Onsager's lower bound for the arsenic atom

The arsenic atom has 33 electrons and a fixed nucleus, with H = Σᵢ(−½∇ᵢ² − 33/rᵢ) + W (continuum, nonrelativistic, atomic units), where W sums 1/rᵢⱼ over 528 pairs. Bound its lowest energy E by replacing W with a one-electron potential.

Bounds are rounded outwards (lower ones down, upper ones up). Gaps and percentages come from the printed numbers.

The Hartree–Fock determinant [Ar] 3d¹⁰ 4s² 4p³ ⁴S° gives E ≤ −2234.2. Its repulsion, 880.6, is a spherical Hartree energy of 962.1 less X = 81.5 for exchange and self-interaction. Dropping W leaves hydrogenic shells with 2, 8, 18 and 5 electrons, so E ≥ −33²(2/2 + 8/8 + 18/18 + 5/32) ≥ −3437.2.

Smear each electron into a unit cloud ∝ exp(−|x − xᵢ|²/s²). By Newton's theorem two clouds repel by at most 1/rᵢⱼ, and the 33 clouds minus any screening charge σ have positive Coulomb energy, a square that we drop. If σ is a sum of Gaussians with charges q and radii a,

W ≥ Σᵢu(rᵢ) − D,  u(r) = Σq erf(r/√(a² + s²))/r − 1/(√(2π)s),  D = ΣΣqq′/√(π(a² + a′²)).

The electrons are now independent, so E is at least the sum of the 33 lowest levels of −½∇² − 33/r + u, less D. One Gaussian, with q = 26.4, a = 0.36 and s = 0.13, makes u = 26.4 erf(r/√0.1465)/r − 1/(0.13√(2π)) and D = 26.4²/(0.36√(2π)) ≤ 772.36. Sturm counts bound the levels from below, per electron: 1s² −470.23, 2s² −67.67, 2p⁶ −65.98, 3s² −11.66, 3p⁶ −9.93, 3d¹⁰ −6.28, 4s² −6.16, 4p³ −5.71, so E ≥ −1646.83 − 772.36 ≥ −2419.2.

Mean radii run from 0.046 to 2.5, so let each electron take, at each r, the allowed s that makes u largest. Each row refits the parameters (the first four rows start from the later ones), and its gap is measured from −2234.2.

Gaussians in σ | total charge | allowed widths | E ≥ | gap | gap/X | seconds
1 | 26.4 | 0.13 | −2419.2 | 185.0 | 2.27 | 0.7
4 | 32.4 | 0.1 | −2379.9 | 145.7 | 1.79 | 0.7
4 | 32.8 | 0.062, 0.2 | −2333.2 | 99.0 | 1.21 | 0.6
4 | 32.4 | 0.052, 0.12, 0.27 | −2324.5 | 90.3 | 1.11 | 0.8
1 | 25.3 | all | −2378.8 | 144.6 | 1.77 | 0.5
2 | 30.2 | all | −2315.8 | 81.6 | 1.00 | 0.6
3 | 31.2 | all | −2311.4 | 77.2 | 0.947 | 1
4 | 32.7 | all | −2309.9 | 75.7 | 0.929 | 2

Of the first row's gap, more Gaussians alone remove 21%, free widths alone 22%, and both 59%.

With the single width 0.1, (q, a) = (1.6, 0.1), (7.2, 0.17), (17, 0.51), (6.6, 1.8) gives D ≤ 853.41 and, per electron, the lower bounds 1s² −455.09, 2s² −61.32, 2p⁶ −57.69, 3s² −10.69, 3p⁶ −8.91, 3d¹⁰ −5.14, 4s² −4.43, 4p³ −4.12, so E ≥ −1526.42 − 853.41 ≥ −2379.9.

The last row's (q, a) = (1.9, 0.048), (6.8, 0.15), (16.8, 0.49), (7.2, 1.5) gives D ≤ 947.27 (the unrounded sum of self-energies near 30.0, 123, 230, 13.8 and cross terms near 92.6, 73.2, 10.3, 252, 36.6, 86.5). At a few radii, with one term for each Gaussian and the smeared electron's self-energy last, adding the terms as rounded:

r | best s | u(r) | screened charge 33 − ru
0.03 | 0.034 | 34 + 49 + 39 + 5 − 12 = 115 | 29.6
0.1 | 0.056 | 18.0 + 42.4 + 37.9 + 5.4 − 7.1 = 96.6 | 23.3
0.3 | 0.12 | 6.3 + 22.1 + 33.6 + 5.3 − 3.3 = 64.0 | 13.8
1 | 0.37 | 1.90 + 6.80 + 16.44 + 4.61 − 1.08 = 28.67 | 4.3
3 | 1.3 | 0.63 + 2.26 + 5.59 + 2.32 − 0.31 = 10.49 | 1.5

Its lowest levels, beside those of the bare nucleus:

subshell | electrons | −33²/2n² | level ≥ | running sum
1s | 2 | −545 | −433.87 | −867.74
2s | 2 | −136 | −55.94 | −979.62
2p | 6 | −136 | −50.76 | −1284.18
3s | 2 | −60.5 | −7.76 | −1299.70
3p | 6 | −60.5 | −5.89 | −1335.04
3d | 10 | −60.5 | −2.45 | −1359.54
4s | 2 | −34.0 | −0.84 | −1361.22
4p | 3 | −34.0 | −0.46 | −1362.60

So E ≥ −1362.60 − 947.27 ≥ −2309.9, and the gap of 75.7 is 3.4% of the upper bound's size and 8.6% of the repulsion. Deleting each Gaussian in turn, without refitting, costs 36, 191, 309 and 16.

Evaluating each step in the determinant splits the gap (uncertified):

source | first row | last row
smearing | 90.9 | 32.9
square: clouds about their mean | 53.3 | 41.2
square: that mean minus σ | 28.0 | 0.6
the rest: orbital relaxation, mesh and rounding | 12.8 | 1.0

The hole energy, u minus the potential of σ, stands in for exchange. Per electron:

orbital | ⟨r⟩ | s there | exchange | hole energy | ratio
1s | 0.046 | 0.038 | −11.2 | −16.7 | 1.5
2s | 0.21 | 0.093 | −4.10 | −7.23 | 1.8
2p | 0.18 | 0.082 | −3.97 | −8.04 | 2.0
3s | 0.61 | 0.22 | −1.74 | −3.13 | 1.8
3p | 0.62 | 0.22 | −1.59 | −3.11 | 2.0
3d | 0.67 | 0.24 | −1.26 | −2.86 | 2.3
4s | 2.0 | 0.82 | −0.351 | −0.830 | 2.4
4p | 2.5 | 1.0 | −0.297 | −0.652 | 2.2

Summed over the determinant's electrons, hole energies overshoot exchange by 11, 31, 28 and 2.0 in shells n = 1, 2, 3 and 4. The Thomas–Fermi energy −0.768745 × 33^(7/3) = −2685.2 is provably too low, and with Scott's term 33²/2 it becomes −2140.7, which is provably too high. The gap is 205 times the 4p orbital's binding energy, 0.369, far too coarse for ionization energies.